8 to 69 fermions held together by softened gravity

N identical fermions move in the three-dimensional continuum at zero total momentum, with H = Σpᵢ²/2m + Σv(rᵢⱼ) over all pairs and v(r) = −erf(r)/r. Units are ħ = m = 1. They have two spin states. Bound the bottom E of the spectrum when these hold 4 + 4, 10 + 9 or 35 + 34 particles.

Bounds are rounded outwards (lower ones down, upper ones up), with each boson energy in the summary rounded up. Gaps come from the printed numbers.

Pairs. At zero total momentum H is the sum over pairs of ap² + v with a = 2/N (Hall–Post), so an even pair is above that operator's lowest even level, and an odd pair above its lowest odd one (0 if there is none). Even pairs outnumber odd ones by at most Σ(column − row) over the Young diagram whose columns are the spin populations.
Stars. H is also half the sum, over each choice of a central particle, of the others moving independently around it in ap² + v with a = 1/(N − 1) (Lévy-Leblond). They must fill its levels by Pauli's rule. Let Fₙ be the sum of the lowest n states; labels such as 1p count the levels within a partial wave. A spin state with n particles then contributes [(N − n)Fₙ + nFₙ₋₁]/2.
Upper bounds come from determinants of oscillator orbitals, the lowest being exp(−r²/2s), filled in the order x, y, z, xx, xy, xz, yy, …. With Q quanta, their internal kinetic energy is (Q + (3/2)(N − 1))/2s, and their potential energy is a sum of Talmi integrals Iₖ, the means of v in the densities r²ᵏ exp(−r²/2s). As v is concave in r², any tangent α + λr² lies above it, and that solvable problem bounds E from the same side (envelope theory).

N = 4 + 4. At a = 1/4 the even and odd levels are at least −0.4742 and −0.2276. The diagram gives −8, so at least 18 of the 28 pairs are odd, and E ≥ 10 × (−0.4742) + 18 × (−0.2276) ≥ −8.84. At a = 1/7 the lowest states are at or above −0.5886 (1s) and −0.3421 (1p ×3), so E ≥ 4 F₄ + 4 F₃ = 4 × (−1.6149) + 4 × (−1.2728) ≥ −11.56. The determinant has Q = 6 and ⟨H⟩ = 8.25/s + (31/4)I₀ + (33/2)I₁ + (15/4)I₂. At s = 1.51, I₀, I₁, … ≈ −0.5628, −0.4219, −0.3444, so ⟨H⟩ ≈ 5.46 − 12.61 and E ≤ −7.15. The tangent at r = 2.78 has α ≈ −0.5393 and λ ≈ 0.02324, so E ≤ 28α + 16.5√(16λ) ≤ −5.03.

N = 10 + 9. At a = 2/19 the even and odd levels are at least −0.6471 and −0.4104. The diagram gives −72, so on average at least 121.5 of the 171 pairs are odd, and E ≥ 49.5 × (−0.6471) + 121.5 × (−0.4104) ≥ −81.9. At a = 1/18 the lowest states are at or above −0.7565 (1s), −0.5528 (1p ×3), −0.4267 (2s) and −0.3877 (1d ×5), so E ≥ 4.5 F₁₀ + 10 F₉ + 4.5 F₈ = 4.5 × (−4.7801) + 10 × (−4.3924) + 4.5 × (−4.0047) ≥ −83.5. The determinant has Q = 28 and ⟨H⟩ = 27.5/s + (111/4)I₀ + (1553/16)I₁ − (297/16)I₂ + (847/16)I₃ + (189/16)I₄. At s = 0.747, I₀, I₁, … ≈ −0.7145, −0.5718, −0.4804, −0.4184, −0.3740, so ⟨H⟩ ≈ 36.81 − 92.98 and E ≤ −56.1. The tangent at r = 2.04 has α ≈ −0.7236 and λ ≈ 0.05655, so E ≤ 171α + 55√(38λ) ≤ −43.1.

N = 35 + 34. At a = 2/69 the even and odd levels are at least −0.8476 and −0.6832. The diagram gives −1122, so at least 1734 of the 2346 pairs are odd, and E ≥ 612 × (−0.8476) + 1734 × (−0.6832) ≥ −1704. At a = 1/68 the lowest states are at or above −0.9218 (1s), −0.7955 (1p ×3), −0.6912 (2s), −0.6788 (1d ×5), −0.5922 (2p ×3), −0.5722 (1f ×7), −0.5142 (3s), −0.5029 (2d ×5) and −0.4762 (1g ×9), so E ≥ 17 F₃₅ + 35 F₃₄ + 17 F₃₃ = 17 × (−20.4900) + 35 × (−20.0138) + 17 × (−19.5376) ≥ −1381. The determinant has Q = 206 and ⟨H⟩ = 154/s + ⟨V⟩. At s = 0.295, ⟨H⟩ ≈ 522.0 − 1557.9 and E ≤ −1035. The tangent at r = 1.5 has α ≈ −0.9066 and λ ≈ 0.1167, so E ≤ 2346α + 308√(138λ) ≤ −890.

Summary. The first bound puts every pair in the even level. The gap is between the best lower bound and the upper one, relative to the size of the lower bound.
N | no Pauli rule | parity | stars | upper bound | gap
4 + 4 | −13.28 | −8.84 | −11.56 | −7.15 | 19% (parity)
10 + 9 | −110.7 | −81.9 | −83.5 | −56.1 | 32% (parity)
35 + 34 | −1989 | −1704 | −1381 | −1035 | 25% (stars)
Subtracting the energy of a Gaussian state of as many bosons proves that antisymmetry costs at least −8.84 + 13.05 = 4.21 for N = 8, −81.9 + 110.1 = 28.2 for N = 19 and −1381 + 1986 = 605 for N = 69.